Critical couplings of two, three and many bosons with the attraction (r + r²)e^(−r)

In the 3D continuum (ħ = 1), N bosons have H = Σ pᵢ²/2 − gΣ v(rᵢⱼ), with v = (r + r²)e^(−r). Let g(N) be the infimum of the g at which H takes negative values. Bound g(3), and compare with g(2).

Final and intermediate bounds are rounded outwards (lower ones down, upper ones up), with the terms of ⟨v⟩ rounded down and the closing ranges of g inwards. Gaps come from the printed bounds.

1. Reduction to a pair. Since Σ pᵢ² ≥ Σ (pᵢ − pⱼ)²/N, H is at least 2/N of a sum of two-body Hamiltonians with coupling Ng/2. So g(N) ≥ 2g(2)/N. As v ≥ 0, by Birman and Schwinger 1/g(2) is the largest eigenvalue of the s-wave kernel K = √v(r)·min(r, r′)·√v(r′) on r > 0. No eigenvalue is negative, so the largest lies between tr K²/tr K and √(tr K²) ≤ tr K.

2. The trace. tr K = ∫rv dr = 2 + 6 = 8, so g(2) ≥ 0.125 and g(3) ≥ 2·0.125/3 = 1/12 ≥ 0.0833.

3. The trace of the square. tr K² = 2∫vI dr, where I = ∫₀ʳ s²v ds = 30 − (30 + 30r + 15r² + 5r³ + r⁴)e^(−r). Collecting equal exponents, tr K² = 2(90 − 285/4) = 75/2. So 0.1632 ≤ 1/√(tr K²) ≤ g(2) ≤ tr K/tr K² ≤ 0.2134, and g(3) ≥ 2·0.1632/3 = 0.1088.

4. Three bosons. In exp(−0.1(r₁₂ + r₁₃ + r₂₃)), integrating out the third particle gives r₁₂ the density (8r²/875 + 8r³/4375 + 8r⁴/65625)e^(−0.4r), so ⟨v⟩ ≥ 0.01427 + 0.04895 + 0.03108 + 0.00832 = 0.10262. By parts, the kinetic energy for each pair is 0.1⟨1/r⟩ = 1/70, and ⟨H⟩ < 0 once g⟨v⟩ exceeds it. So g(3) ≤ (1/70)/0.10262 ≤ 0.1393.

5. Many bosons. With all in e^(−r/4), r₁₂ has the density (r²/128 + r³/256 + r⁴/1536)e^(−r/2), so ⟨v⟩ ≥ 0.00925 + 0.03703 + 0.04801 + 0.02743 = 0.12172. The relative kinetic energy is (1/32)(N − 1), against gN(N − 1)⟨v⟩/2. So N·g(N) ≤ (1/16)/0.12172 ≤ 0.5135, while step 1 gives N·g(N) ≥ 0.3264.

Result: 0.1088 ≤ g(3) ≤ 0.1393. Relative to the lower bound on g(2), 0.1632, the gaps are 34.3% (trace) and 18.7% (trace of the square). For 0.1393 < g < 0.1632, three bind and two don't. For 0.1027 < g < 0.1088, five have negative energy and three don't. Numerically g(2) ≈ 0.1654 (uncertified).

Second case. N bosons have H = Σ pᵢ²/2 − gΣ v(rᵢⱼ), with v = (r + 2r²)e^(−r).

1. Reduction to a pair. As in the last case.

2. The trace. tr K = ∫rv dr = 2 + 12 = 14, so g(2) ≥ 0.07142 and g(3) ≥ 2·0.07142/3 ≥ 0.0476.

3. The trace of the square. tr K² = 2∫vI dr, where I = ∫₀ʳ s²v ds = 54 − (54 + 54r + 27r² + 9r³ + 2r⁴)e^(−r). Collecting equal exponents, tr K² = 2(270 − 1695/8) = 465/4. So 0.09274 ≤ 1/√(tr K²) ≤ g(2) ≤ tr K/tr K² ≤ 0.1205, and g(3) ≥ 2·0.09274/3 ≥ 0.0618.

4. Three bosons. In exp(−0.1(r₁₂ + r₁₃ + r₂₃)), integrating out the third particle gives r₁₂ the density (8r²/875 + 8r³/4375 + 8r⁴/65625)e^(−0.4r), so ⟨v⟩ ≥ 0.01427 + 0.08975 + 0.06022 + 0.01665 = 0.18089. By parts, the kinetic energy for each pair is 0.1⟨1/r⟩ = 1/70, and ⟨H⟩ < 0 once g⟨v⟩ exceeds it. So g(3) ≤ (1/70)/0.18089 ≤ 0.0790.

5. Many bosons. With all in e^(−r/4), r₁₂ has the density (r²/128 + r³/256 + r⁴/1536)e^(−r/2), so ⟨v⟩ ≥ 0.00925 + 0.06172 + 0.08916 + 0.05486 = 0.21499. The relative kinetic energy is (1/32)(N − 1), against gN(N − 1)⟨v⟩/2. So N·g(N) ≤ (1/16)/0.21499 ≤ 0.2908, while step 1 gives N·g(N) ≥ 0.18548.

Result: 0.0618 ≤ g(3) ≤ 0.0790. Relative to the lower bound on g(2), 0.09274, the gaps are 33.9% (trace) and 18.5% (trace of the square). For 0.0790 < g < 0.09274, three bind and two don't. For 0.0582 < g < 0.0618, five have negative energy and three don't. Numerically g(2) ≈ 0.09388 (uncertified).

Third case. N bosons have H = Σ pᵢ²/2 − gΣ v(rᵢⱼ), with v = (r + 3r²)e^(−r).

1. Reduction to a pair. As in the last case.

2. The trace. tr K = ∫rv dr = 2 + 18 = 20, so g(2) ≥ 0.05 and g(3) ≥ 2·0.05/3 = 1/30 ≥ 0.0333.

3. The trace of the square. tr K² = 2∫vI dr, where I = ∫₀ʳ s²v ds = 78 − (78 + 78r + 39r² + 13r³ + 3r⁴)e^(−r). Collecting equal exponents, tr K² = 2(546 − 1707/4) = 477/2. So 0.06475 ≤ 1/√(tr K²) ≤ g(2) ≤ tr K/tr K² ≤ 0.08386, and g(3) ≥ 2·0.06475/3 = 259/6000 ≥ 0.0431.

4. Three bosons. In exp(−0.1(r₁₂ + r₁₃ + r₂₃)), integrating out the third particle gives r₁₂ the density (8r²/875 + 8r³/4375 + 8r⁴/65625)e^(−0.4r), so ⟨v⟩ ≥ 0.01427 + 0.13055 + 0.08936 + 0.02497 = 0.25915. By parts, the kinetic energy for each pair is 0.1⟨1/r⟩ = 1/70, and ⟨H⟩ < 0 once g⟨v⟩ exceeds it. So g(3) ≤ (1/70)/0.25915 ≤ 0.0552.

5. Many bosons. With all in e^(−r/4), r₁₂ has the density (r²/128 + r³/256 + r⁴/1536)e^(−r/2), so ⟨v⟩ ≥ 0.00925 + 0.08641 + 0.13031 + 0.08230 = 0.30827. The relative kinetic energy is (1/32)(N − 1), against gN(N − 1)⟨v⟩/2. So N·g(N) ≤ (1/16)/0.30827 ≤ 0.2028, while step 1 gives N·g(N) ≥ 0.1295.

Result: 0.0431 ≤ g(3) ≤ 0.0552. Relative to the lower bound on g(2), 0.06475, the gaps are 33.8% (trace) and 18.7% (trace of the square). For 0.0552 < g < 0.06475, three bind and two don't. For 0.0406 < g < 0.0431, five have negative energy and three don't. Numerically g(2) ≈ 0.06552 (uncertified).